Quantum energy of scalar vibrations on the diamond lattice at T = 1/2

The infinite diamond lattice has sites A and B in each cell (r₁,r₂,r₃). The bonds are A–B, A–B(−1,0,0), A–B(0,−1,0), A–B(0,0,−1) and their translates, where a bare letter means cell 0. Each site has one displacement u, with mass 1. Bonds have energy ½κ(u − u′)², with κ = 1 on every bond. With ħ and Boltzmann's constant 1, bound W, the excess of the quantum over the classical mean energy per mode.

Bounds are rounded outwards (lower ones down, upper ones up), and the gaps between them come from the printed numbers.

W is the mean of g = T(y coth y − 1), y = √x, over the eigenvalues x = ω² of D, the matrix of force constants. As a sum of 2Tx/(x + ν²) over Matsubara frequencies ν, g(x) has derivatives of alternating sign. The largest absolute row sum of D is 8, so x ≤ 8.

Summing the squares in a row of Dᵏ gives the diagonal of D²ᵏ.
D²: 4² + 4×1² = 20; D⁴: 20² + 4×8² + 12×1² = 668; D⁶: 112² + 4×55² + 12×12² + 12×2² + 12×1² = 26432; D⁸: 668² + 4×368² + 12×108² + 12×32² + 12×16² + 6×4² + 24×2² + 12×1² = 1143452.

For k = 0, 1, …, the moments mₖ = ⟨xᵏ⟩ begin 1, 4, 20, 112, 668, 4144, 26432, 172288. The means of (8 − x)xᵏ begin 4, 12, 48, 228, 1200, 6720.

A Gauss, Radau or Lobatto rule replaces the spectrum by a few weighted nodes with the same moments up to order K, fixing none, one or both ends of x's range as nodes. The others are the roots of a polynomial that is orthogonal under the weight which vanishes at those ends. The rule integrates a Hermite interpolant of g, whose remainder has one sign, so rules with a node at 0 give lower bounds and the others upper bounds.
K = 1: Lobatto gives (1/2) g(0) + (1/2) g(8), so W ≥ 0.462.
   Gauss gives g(4), so W ≤ 0.538.
K = 2: Radau gives (1/5) g(0) + (4/5) g(5), so W ≥ 0.5150.
   Radau gives (4/5) g(3) + (1/5) g(8) ≈ 0.33759 + 0.18483, so W ≤ 0.5225.
K = 3: Lobatto gives (1/8) g(0) + (3/4) g(4) + (1/8) g(8) ≈ 0 + 0.4030 + 0.1155, so W ≥ 0.5185.
   Gauss, from the roots of x² − 8x + 12, gives (1/2) g(2) + (1/2) g(6) ≈ 0.1480 + 0.3716, so W ≤ 0.5196.
K = 4: Radau, from the roots of x² − 9x + 17, gives (1/17) g(0) + 0.535847 g((9 − √13)/2) + 0.40533 g((9 + √13)/2) ≈ 0 + 0.206337 + 0.312890, so W ≥ 0.51922.
   Radau, from the roots of x² − 7x + 9, gives 0.40533 g((7 − √13)/2) + 0.535847 g((7 + √13)/2) + (1/17) g(8) ≈ 0.10348 + 0.36150 + 0.05436, so W ≤ 0.51934.
K = 5: Lobatto, from the roots of x² − 8x + 13, gives (1/26) g(0) + 0.46153846 g(4 − √3) + 0.46153846 g(4 + √3) + (1/26) g(8) ≈ 0 + 0.1527262 + 0.3310094 + 0.0355434, so W ≥ 0.519279.
   Gauss, from the roots of x³ − 12x² + 41x − 36, gives 0.285714 g(4 − √7) + (3/7) g(4) + 0.2857143 g(4 + √7) ≈ 0.059327 + 0.230278 + 0.229691, so W ≤ 0.519296.

Gaps are relative to the last row's midpoint, W ≈ 0.519.
K | W ≥ | W ≤ | gap/W
6 | 0.5192875 | 0.5192900 | 0.00048%
7 | 0.51928859 | 0.51928895 | 6.9×10⁻⁵%
These rules and 16 exact moments took 0.04 s. The Wigner–Kirkwood series begins 2/3 − 2/9 + 16/135 − 334/4725 ≈ 0.4923. At K = 6, knowing only x ≤ 16 gives W ≤ 0.5192921, and having no ceiling W ≤ 0.5192956, which multiply the gap by 1.8 and 3.2.

Taking diagonal elements on A alone, with moments 1, 4, 20, 112, 668, 4144, …, bounds its kinetic energy per coordinate: 0.50964429 ≤ ⟨p²/2m⟩ ≤ 0.50964448, where classically it is 1/4.